Confinement by zero-point motion across flat valleys

(a) A particle in three dimensions has H = −∇² + V with V = x²y²/2 + 8y²z² (ħ²/2m = 1). E₀ is its lowest energy. V vanishes along every axis. Show that the spectrum is discrete all the same, and enclose E₀.
(b) As in (a), with V = 18x²y² + 8y²z².

Bounds are rounded outwards (lower ones down, upper ones up), and the constant 1.018 is rounded down. Percentage gaps come from the rounded numbers as printed.

(a) Split each term 2kx²y² of V into equal halves. One borrows a share s of y's kinetic energy, with −s∂²/∂y² + kx²y² ≥ √(sk)|x|, and the other borrows likewise from x. What is left separates, and −μ∂²/∂x² + g|x| ≥ 1.018(μg²)^(1/3) by the first zero of Ai′. That operator has a discrete spectrum, so H has too.

Let x lend 1/4, y lend 1/4 and z lend 9/16 to each term that contains it. Then
  x: μ = 1 − (1/4) = 3/4, g = √((1/4)·(1/4)) = 1/4, μg² = 3/64
  y: μ = 1 − 2(1/4) = 1/2, g = √((1/4)·(1/4)) + √((9/16)·4) = 1/4 + 3/2 = 7/4, μg² = 49/32
  z: μ = 1 − (9/16) = 7/16, g = √((1/4)·4) = 1, μg² = 7/16
so E₀ ≥ 1.018[(3/64)^(1/3) + (49/32)^(1/3) + (7/16)^(1/3)] > 2.31.

Upper bound. Let ψ² be Gaussian with variances (α, β, δ) and mean 0, so that its kinetic energy is 1/(4α) + 1/(4β) + 1/(4δ). Here ⟨V⟩ = αβ/2 + 8βδ. With α = 4/3, β = 1/3 and δ = 1/3, E₀ ≤ (3/16 + 3/4 + 3/4) + (2/9 + 8/9) = 403/144 < 2.80.

So 2.31 ≤ E₀ ≤ 2.80, a gap of 18% of the upper bound.

(b) Let x lend 9/16, y lend 1/4 and z lend 9/16 to each term that contains it. Then
  x: μ = 1 − (9/16) = 7/16, g = √((1/4)·9) = 3/2, μg² = 63/64
  y: μ = 1 − 2(1/4) = 1/2, g = √((9/16)·9) + √((9/16)·4) = 9/4 + 3/2 = 15/4, μg² = 225/32
  z: μ = 1 − (9/16) = 7/16, g = √((1/4)·4) = 1, μg² = 7/16
so E₀ ≥ 1.018[(63/64)^(1/3) + (225/32)^(1/3) + (7/16)^(1/3)] > 3.73.

Upper bound. Here ⟨V⟩ = 18αβ + 8βδ. With α = 1/3, β = 1/6 and δ = 1/3, E₀ ≤ (3/4 + 3/2 + 3/4) + (1 + 4/9) = 40/9 < 4.45.

So 3.73 ≤ E₀ ≤ 4.45, a gap of 16% of the upper bound.